Pair creation of bosons on a graph of five sites and five bonds

The a are boson annihilation operators. Enclose the lowest eigenvalue E₀ of
  (a) H = 9a₁†a₁ + 16a₂†a₂ + 16a₃†a₃ + 16a₄†a₄ + 10a₅†a₅ + (3a₁a₂ + 3a₁a₃ + 3a₂a₄ + 3a₃a₄ + 3a₄a₅ + h.c.)
  (b) H = 8a₁†a₁ + 9a₂†a₂ + 9a₃†a₃ + 8a₄†a₄ + 8a₅†a₅ + (3a₁a₂ + 3a₁a₃ + 2a₂a₄ + 2a₃a₄ + 3a₄a₅ + h.c.)
  (c) H = 14a₁†a₁ + 11a₂†a₂ + 11a₃†a₃ + 14a₄†a₄ + 14a₅†a₅ + (3a₁a₂ + 3a₁a₃ + 2a₂a₄ + 2a₃a₄ + 2a₄a₅ + h.c.)

Bounds are rounded outwards (lower ones down, upper ones up). Percentages come from the rounded numbers as printed.

(a) Write |A|² for A†A, and share each pair term between the squares of its two sites:
  |8a₁ + a₂† + a₃†|² = 2 + 64a₁†a₁ + a₂†a₂ + a₃†a₃ + (8a₁a₂ + 8a₁a₃ + a₃†a₂ + h.c.)
  |4a₁† + 30a₂ + 3a₄†|² = 25 + 16a₁†a₁ + 900a₂†a₂ + 9a₄†a₄ + (120a₁a₂ + 12a₄†a₁ + 90a₂a₄ + h.c.)
  |4a₁† + 30a₃ + 3a₄†|² = 25 + 16a₁†a₁ + 900a₃†a₃ + 9a₄†a₄ + (120a₁a₃ + 12a₄†a₁ + 90a₃a₄ + h.c.)
  |3a₂† + 3a₃† + 30a₄ + 4a₅†|² = 34 + 9a₂†a₂ + 9a₃†a₃ + 900a₄†a₄ + 16a₅†a₅ + (9a₃†a₂ + 90a₂a₄ + 12a₅†a₂ + 90a₃a₄ + 12a₅†a₃ + 120a₄a₅ + h.c.)
  |a₄† + 9a₅|² = 1 + a₄†a₄ + 81a₅†a₅ + (9a₄a₅ + h.c.)
Subtracting these from H with weights 1/8, 1/60, 1/60, 1/60, 1/9 leaves R, where
  360R = −634 + 168a₁†a₁ + 261a₂†a₂ + 261a₃†a₃ + 212a₄†a₄ + 264a₅†a₅ − (144a₄†a₁ + 99a₃†a₂ + 72a₅†a₂ + 72a₅†a₃ + h.c.).
Its quadratic part is diagonally dominant, hence nonnegative, so E₀ ≥ −317/180 ≥ −1.7612.

For an upper bound, take (10 − a₁†a₂† − a₁†a₃† − a₂†a₄† − a₃†a₄† − a₄†a₅†)|0⟩. With amplitudes v₀ and vᵢⱼ, pair couplings g and frequencies ω, the energy is 2v₀Σ gᵢⱼvᵢⱼ + Σ (ωᵢ + ωⱼ)vᵢⱼ² over the squared norm. So ⟨H⟩ = [20·(−15) + 25 + 25 + 32 + 32 + 26]/105 = −32/21 ≤ −1.5238.

Hence −1.7612 ≤ E₀ ≤ −1.5238, a gap of 16% of the trial energy's depth below the vacuum (at 0). Numerically (uncertified) E₀ ≈ −1.7158, so the upper bound has 81% of the slack.

(b) Take
  |14a₁ + 3a₂† + 3a₃†|² = 18 + 196a₁†a₁ + 9a₂†a₂ + 9a₃†a₃ + (42a₁a₂ + 42a₁a₃ + 9a₃†a₂ + h.c.)
  |3a₁† + 14a₂ + 2a₄†|² = 13 + 9a₁†a₁ + 196a₂†a₂ + 4a₄†a₄ + (42a₁a₂ + 6a₄†a₁ + 28a₂a₄ + h.c.)
  |3a₁† + 16a₃ + 2a₄†|² = 13 + 9a₁†a₁ + 256a₃†a₃ + 4a₄†a₄ + (48a₁a₃ + 6a₄†a₁ + 32a₃a₄ + h.c.)
  |2a₂† + 2a₃† + 14a₄ + 3a₅†|² = 17 + 4a₂†a₂ + 4a₃†a₃ + 196a₄†a₄ + 9a₅†a₅ + (4a₃†a₂ + 28a₂a₄ + 6a₅†a₂ + 28a₃a₄ + 6a₅†a₃ + 42a₄a₅ + h.c.)
  |3a₄† + 14a₅|² = 9 + 9a₄†a₄ + 196a₅†a₅ + (42a₄a₅ + h.c.)
Subtracting these from H with weights 1/28, 1/28, 1/32, 1/28, 1/28 leaves R, where
  224R = −547 + 89a₁†a₁ + 344a₂†a₂ + 120a₃†a₃ + 92a₄†a₄ + 152a₅†a₅ − (90a₄†a₁ + 104a₃†a₂ + 48a₅†a₂ + 48a₅†a₃ + h.c.).
The quadratic part of 224R is (1/23)|−45a₁ + 46a₄|² + (22/23)|a₁|² + (8/15)|−13a₂ + 15a₃ − 6a₅|² + (224/255)|17a₂ − 6a₅|² + (1720/17)|a₅|², so E₀ ≥ −547/224 ≥ −2.4420.

For an upper bound, take (12 − 2a₁†a₂† − 2a₁†a₃† − a₂†a₄† − a₃†a₄† − 2a₄†a₅†)|0⟩. So ⟨H⟩ = [24·(−22) + 17·4 + 17·4 + 17 + 17 + 16·4]/158 = −147/79 ≤ −1.8607.

Hence −2.4420 ≤ E₀ ≤ −1.8607, a gap of 31% of the trial energy's depth below the vacuum (at 0). Numerically E₀ ≈ −2.3338, so the upper bound has 81% of the slack.

(c) Take
  |26a₁ + 3a₂† + 3a₃†|² = 18 + 676a₁†a₁ + 9a₂†a₂ + 9a₃†a₃ + (78a₁a₂ + 78a₁a₃ + 9a₃†a₂ + h.c.)
  |3a₁† + 20a₂ + 2a₄†|² = 13 + 9a₁†a₁ + 400a₂†a₂ + 4a₄†a₄ + (60a₁a₂ + 6a₄†a₁ + 40a₂a₄ + h.c.)
  |3a₁† + 20a₃ + 2a₄†|² = 13 + 9a₁†a₁ + 400a₃†a₃ + 4a₄†a₄ + (60a₁a₃ + 6a₄†a₁ + 40a₃a₄ + h.c.)
  |a₂† + a₃† + 13a₄ + a₅†|² = 3 + a₂†a₂ + a₃†a₃ + 169a₄†a₄ + a₅†a₅ + (a₃†a₂ + 13a₂a₄ + a₅†a₂ + 13a₃a₄ + a₅†a₃ + 13a₄a₅ + h.c.)
  |a₄† + 13a₅|² = 1 + a₄†a₄ + 169a₅†a₅ + (13a₄a₅ + h.c.)
Subtracting these from H with weights 1/52, 1/40, 1/40, 1/13, 1/13 leaves R, where
  260R = −339 + 143a₁†a₁ + 195a₂†a₂ + 195a₃†a₃ + 188a₄†a₄ + 240a₅†a₅ − (78a₄†a₁ + 65a₃†a₂ + 20a₅†a₂ + 20a₅†a₃ + h.c.).
Its quadratic part is diagonally dominant, hence nonnegative, so E₀ ≥ −339/260 ≥ −1.3039.

For an upper bound, take (16 − 2a₁†a₂† − 2a₁†a₃† − a₂†a₄† − a₃†a₄† − a₄†a₅†)|0⟩. So ⟨H⟩ = [32·(−18) + 25·4 + 25·4 + 25 + 25 + 28]/267 = −298/267 ≤ −1.1161.

Hence −1.3039 ≤ E₀ ≤ −1.1161, a gap of 17% of the trial energy's depth below the vacuum (at 0). Numerically E₀ ≈ −1.2349, so the upper bound has 63% of the slack.